Anticommutation bounds for the Kitaev model in a field on a 2×4 grid

With Pauli matrices X, Y, Z on 8 sites, H is the sum of
−XᵢXⱼ on i–j = 1–2, 3–7, 5–6
−YᵢYⱼ on i–j = 1–5, 2–3, 4–8, 6–7
−ZᵢZⱼ on i–j = 2–6, 3–4, 7–8
−2Zᵢ on every site
Bound its lowest eigenvalue E₀.

Bounds, including those on the stars' eigenvalues, are rounded outwards (lower ones down, upper ones up). Percentages come from the printed bounds.

The 18 terms alone give E₀ ≥ −10×1 − 8×2 = −26. If strings P anticommute in pairs, (Σ cP)² = Σ c². Split H into such groups, and add up their minima:
  −X₁X₂ − Y₁Y₅ − 2Z₁ ≥ −√6
  −X₃X₇ − Y₂Y₃ − 2Z₃ ≥ −√6
  −X₅X₆ − Y₆Y₇ − 2Z₆ ≥ −√6
  −Y₄Y₈ − 2Z₄ ≥ −√5
  the 7 terms left, one by one, ≥ −11
So E₀ ≥ −3×√6 − √5 − 3×1 − 4×2 ≥ −20.585.

Halving some terms between two groups does better:
  −0.5X₁X₂ − 0.5Y₁Y₅ − 2Z₁ ≥ −√4.5
  −0.5X₁X₂ − 0.5Y₂Y₃ − 2Z₂ ≥ −√4.5
  −0.5X₃X₇ − 0.5Y₂Y₃ − 2Z₃ ≥ −√4.5
  −0.5X₃X₇ − 0.5Y₆Y₇ − 2Z₇ ≥ −√4.5
  −0.5X₅X₆ − 0.5Y₁Y₅ − 2Z₅ ≥ −√4.5
  −0.5X₅X₆ − 0.5Y₆Y₇ − 2Z₆ ≥ −√4.5
  −0.5Y₄Y₈ − 2Z₄ ≥ −√4.25
  −0.5Y₄Y₈ − 2Z₈ ≥ −√4.25
  −Z₂Z₆ ≥ −1
  −Z₃Z₄ ≥ −1
  −Z₇Z₈ ≥ −1
So E₀ ≥ −6×√4.5 − 2×√4.25 − 3×1 ≥ −19.852.

Or split H into stars, each with the field on a site and half of each of its bonds. Their lowest eigenvalues are at least −2.122 for {1,5}, −2.599 for {2,3,6,7} and −2.55 for {4,8}, so E₀ ≥ −19.74.

From above, take a stabilizer state with Z₁ = Z₂ = Z₃ = Z₄ = Z₅ = Z₆ = Z₇ = Z₈ = +1. Then Z₂Z₆ = Z₂·Z₆ = +1, Z₃Z₄ = Z₃·Z₄ = +1 and Z₇Z₈ = Z₇·Z₈ = +1. The other 7 terms average 0, as each anticommutes with one of these (X₁X₂ with Z₁, X₃X₇ with Z₃, X₅X₆ with Z₅, Y₁Y₅ with Z₁, Y₂Y₃ with Z₂, Y₄Y₈ with Z₄, Y₆Y₇ with Z₆). So E₀ ≤ −8×2 − 3×1 = −19.

Diagonalization certifies −19.64435 ≤ E₀ ≤ −19.64434. Relative to that upper bound, the groups are 1.1% off, the stars 0.49% and the stabilizer state 3.3%. A moment bound minimizes ⟨H⟩ requiring only ⟨O†O⟩ ≥ 0, for O in the span of 1 and:
  the 24 single Paulis (40 moments after symmetry): E₀ ≥ −19.857, 1.1% off
  the 18 terms, knowing only which anticommute (Lovász): E₀ ≥ −19.723, 0.40% off
  the terms, with their true products (74 moments): E₀ ≥ −19.661, 0.085% off
  + all strings on a site or bond (344 moments, 0.2 s): E₀ ≥ −19.64440, <0.001% off
  + products of touching terms (433 moments, 0.3 s): E₀ ≥ −19.64436, <0.001% off
  + products of any two terms (1091 moments, 3 s): E₀ ≥ −19.64435, <0.001% off

Uncertified means of each type of term:
term | Lovász | last relaxation | a ground state
XX | 0.196 | 0.180 | 0.180
YY | 0.207 | 0.180 | 0.180
ZZ | 0.968 | 0.953 | 0.953
Z | 0.963 | 0.970 | 0.970